26 electrons in a three-dimensional parabolic dot

N = 26 electrons have H = Σ½(pᵢ² + rᵢ²) + ΣV(rᵢⱼ) on ℝ³, in oscillator units, with V = 0.5/r for each of 325 pair distances r. This is Hooke's atom with ω = 4 in atomic units. E is the ground-state energy.

Bounds are rounded outwards (lower ones down, upper ones up). Gaps come from the printed numbers.

Filling shells gives 2 × 1.5 + 6 × 2.5 + 12 × 3.5 + 6 × 4.5 = 87 for V = 0, of which 85.5 is internal. Keeping fractions x of the internal kinetic energy and y of the trap leaves 85.5√(xy).

Tangent: convexity in r² gives 1/r ≥ 3/(2 × 3.05) − r²/(2 × 3.05³). Over 325 pairs that uses 26 × 0.5/3.05³ = 0.45819 of the trap, so E ≥ 1.5 + 85.5√0.54181 + 243.75/3.05, at least 144.35.

Pairs: give them 0.1 of the kinetic energy and 0.52 of the trap, as 0.2p²/26 + 0.52r²/52 + 0.5/r each. Its levels are certified to be at least 0.2718 if even and 0.2737 if odd, and the Young diagram [2¹³] allows the most even pairs, (325 − 143)/2 = 91. So E ≥ 1.5 + 85.5√(0.9 × 0.48) + 91 × 0.2718 + 234 × 0.2737 ≥ 146.47. Giving them everything, as Hall and Post do, yields 134.26.

Onsager: centre a countercharge 26 on the centre of mass, ρ = 0, filling a ball of radius 2.95. Its potential is at least 39(1 − ρ²/26.1075)/2.95, and its self-energy is 405.6/2.95. Spreading each electron in a ball of radius 2.95/∛26 costs at most 0.9∛26/2.95. As field energy is positive, ΣV + 0.50638 × ½Σρᵢ² ≥ 0.5 × (206.237 − 23.499) up to rounding, so E ≥ 1.5 + 85.5√0.49362 + 91.369, at least 152.93.

From above, average the C(20, 6) determinants of least quanta at internal frequency Ω. By relative quanta q, with 1/r in units of √(Ω/2π):
q | pairs | ⟨1/r⟩ | product
0 | 9349/304 | 2 | 61.507
1 | 5013/38 | 4/3 | 175.895
2 | 3219/76 | 7/6 | 49.414
3 | 3375/38 | 1 | 88.816
4 | 4725/304 | 11/12 | 14.248
5 | 567/38 | 5/6 | 12.434
6 | 105/152 | 25/32 | 0.540
The sum is 402.854, so the energy is 1.5 + 42.75(Ω + 1/Ω) + 80.358√Ω, and Ω = 0.68 gives E ≤ 159.71.

Relative to the shift 159.71 − 87, the gaps are 21% for the tangent, 18% for pairs and 9.3% for Onsager, so 152.93 ≤ E ≤ 159.71.

For other N:
N | free | tangent point | tangent bound | radius | Onsager | Ω | upper
13 | 35.5 | 2.65 | 51.00 | 2.6 | 52.44 | 0.76 | 55.20
25 | 82.5 | 3 | 135.85 | 2.95 | 143.70 | 0.69 | 150.15
27 | 91.5 | 3.1 | 152.97 | 3 | 162.33 | 0.68 | 169.44
52 | 216 | 3.6 | 420.47 | 3.45 | 458.79 | 0.6 | 474.84